A Jastrow factor for the transverse-field Ising model on a triangular prism

Each site has a spin ½ with Pauli matrices X, Y, Z, and a string is a product of these. Enclose the lowest eigenvalue E₀ of
  (a) H = −Z₁Z₂ − Z₁Z₃ + 3Z₁Z₄ − Z₂Z₃ + 3Z₂Z₅ + 3Z₃Z₆ − Z₄Z₅ − Z₄Z₆ − Z₅Z₆ − 2X₁ − 2X₂ − 2X₃ − 2X₄ − 2X₅ − 2X₆
  (b) H = −Z₁Z₂ − Z₁Z₃ − Z₁Z₄ − Z₂Z₃ − Z₂Z₅ − Z₃Z₆ − Z₄Z₅ − Z₄Z₆ − Z₅Z₆ − X₁ − X₂ − X₃ − X₄ − X₅ − X₆

Bounds are rounded outwards (lower ones down, upper ones up). Percentages come from the rounded numbers as printed.

(a) Call a bond broken if its ZZ term is positive, and let ψ be the product of a factor x for each broken bond. No off-diagonal element of H is positive, so the least value of Hψ/ψ is a lower bound (Barta). Flipping a spin multiplies ψ by x for each of its bonds that breaks, and by 1/x for each that heals. Divide the size of each ZZ coupling into shares for its first and second site. Then Hψ/ψ is a sum over sites of a field term, the coefficient of X times those factors, and a bond term, the shares of the broken bonds minus those of the others. Each site can be minimized separately. Take
bond | x | shares of its two sites
1–2 | 4/5 | 1/2, 1/2
1–3 | 4/5 | 1/2, 1/2
1–4 | 3/5 | 3/2, 3/2
2–3 | 4/5 | 1/2, 1/2
2–5 | 3/5 | 3/2, 3/2
3–6 | 3/5 | 3/2, 3/2
4–5 | 4/5 | 1/2, 1/2
4–6 | 4/5 | 1/2, 1/2
5–6 | 4/5 | 1/2, 1/2
Each line names a site's bonds, and gives its field term plus its bond term for every pattern, in binary order with 1 for broken (00, 01, 10, 11 for two bonds):
  sites 1 (1–2, 1–3, 1–4), 2 (1–2, 2–3, 2–5) and 3 (1–3, 2–3, 3–6), x = (4/5, 4/5, 3/5), shares (1/2, 1/2, 3/2): −96/125 − 5/2, −32/15 + 1/2, −6/5 − 3/2, −10/3 + 3/2, −6/5 − 3/2, −10/3 + 3/2, −15/8 − 1/2, −125/24 + 5/2; least −817/250
  sites 4 (1–4, 4–5, 4–6), 5 (2–5, 4–5, 5–6) and 6 (3–6, 4–6, 5–6), x = (3/5, 4/5, 4/5), shares (3/2, 1/2, 1/2): −96/125 − 5/2, −6/5 − 3/2, −6/5 − 3/2, −15/8 − 1/2, −32/15 + 1/2, −10/3 + 3/2, −10/3 + 3/2, −125/24 + 5/2; least −817/250
So E₀ ≥ −817/250 − 817/250 − 817/250 − 817/250 − 817/250 − 817/250 = −19.608.

For an upper bound, take these blocks side by side (unnormalized, with Z = 1 on ↑):
  5|↑⟩ + |↓⟩ on site 1, with ⟨X₁⟩ = 5/13, ⟨Z₁⟩ = 12/13
  5|↑⟩ + |↓⟩ on site 2, with ⟨X₂⟩ = 5/13, ⟨Z₂⟩ = 12/13
  5|↑⟩ + |↓⟩ on site 3, with ⟨X₃⟩ = 5/13, ⟨Z₃⟩ = 12/13
  |↑⟩ + 5|↓⟩ on site 4, with ⟨X₄⟩ = 5/13, ⟨Z₄⟩ = −12/13
  |↑⟩ + 5|↓⟩ on site 5, with ⟨X₅⟩ = 5/13, ⟨Z₅⟩ = −12/13
  |↑⟩ + 5|↓⟩ on site 6, with ⟨X₆⟩ = 5/13, ⟨Z₆⟩ = −12/13
A term's mean is the product of its parts' means in the blocks. This gives ⟨H⟩ = −(12/13)·(12/13) − (12/13)·(12/13) + 3·(12/13)·(−12/13) − (12/13)·(12/13) + 3·(12/13)·(−12/13) + 3·(12/13)·(−12/13) − (−12/13)·(−12/13) − (−12/13)·(−12/13) − (−12/13)·(−12/13) − 2·(5/13) − 2·(5/13) − 2·(5/13) − 2·(5/13) − 2·(5/13) − 2·(5/13) = −2940/169 ≤ −17.3964.

Hence −19.608 ≤ E₀ ≤ −17.3964, a gap of 13% of the trial energy's depth below the spectrum's mean (at 0). Numerically (uncertified) E₀ ≈ −17.5994, so the lower bound has 91% of the slack.

(b) Take
bond | x | shares of its two sites
1–2 | 2/3 | 1/2, 1/2
1–3 | 2/3 | 1/2, 1/2
1–4 | 2/3 | 1/2, 1/2
2–3 | 2/3 | 1/2, 1/2
2–5 | 2/3 | 1/2, 1/2
3–6 | 2/3 | 1/2, 1/2
4–5 | 2/3 | 1/2, 1/2
4–6 | 2/3 | 1/2, 1/2
5–6 | 2/3 | 1/2, 1/2
The site terms are
  sites 1 (1–2, 1–3, 1–4), 2 (1–2, 2–3, 2–5), 3 (1–3, 2–3, 3–6), 4 (1–4, 4–5, 4–6), 5 (2–5, 4–5, 5–6) and 6 (3–6, 4–6, 5–6), x = (2/3, 2/3, 2/3), shares (1/2, 1/2, 1/2): −8/27 − 3/2, −2/3 − 1/2, −2/3 − 1/2, −3/2 + 1/2, −2/3 − 1/2, −3/2 + 1/2, −3/2 + 1/2, −27/8 + 3/2; least −15/8
So E₀ ≥ −15/8 − 15/8 − 15/8 − 15/8 − 15/8 − 15/8 = −45/4 = −11.25.

For an upper bound, take these blocks side by side:
  6|↑↑⟩ + |↑↓⟩ + |↓↑⟩ on sites 1 and 3, with ⟨X₁⟩ = ⟨X₃⟩ = 6/19, ⟨Z₁⟩ = ⟨Z₃⟩ = 18/19, ⟨Z₁Z₃⟩ = 17/19
  6|↑↑⟩ + |↑↓⟩ + |↓↑⟩ on sites 2 and 5, with ⟨X₂⟩ = ⟨X₅⟩ = 6/19, ⟨Z₂⟩ = ⟨Z₅⟩ = 18/19, ⟨Z₂Z₅⟩ = 17/19
  6|↑↑⟩ + |↑↓⟩ + |↓↑⟩ on sites 4 and 6, with ⟨X₄⟩ = ⟨X₆⟩ = 6/19, ⟨Z₄⟩ = ⟨Z₆⟩ = 18/19, ⟨Z₄Z₆⟩ = 17/19
This gives ⟨H⟩ = −(18/19)·(18/19) − 17/19 − (18/19)·(18/19) − (18/19)·(18/19) − 17/19 − (18/19)·(18/19) − (18/19)·(18/19) − 17/19 − (18/19)·(18/19) − 6/19 − 6/19 − 6/19 − 6/19 − 6/19 − 6/19 = −3597/361 ≤ −9.9639.

Hence −11.25 ≤ E₀ ≤ −9.9639, a gap of 13% of the trial energy's depth below the spectrum's mean (at 0). Numerically E₀ ≈ −10.0348, so the lower bound has 94% of the slack.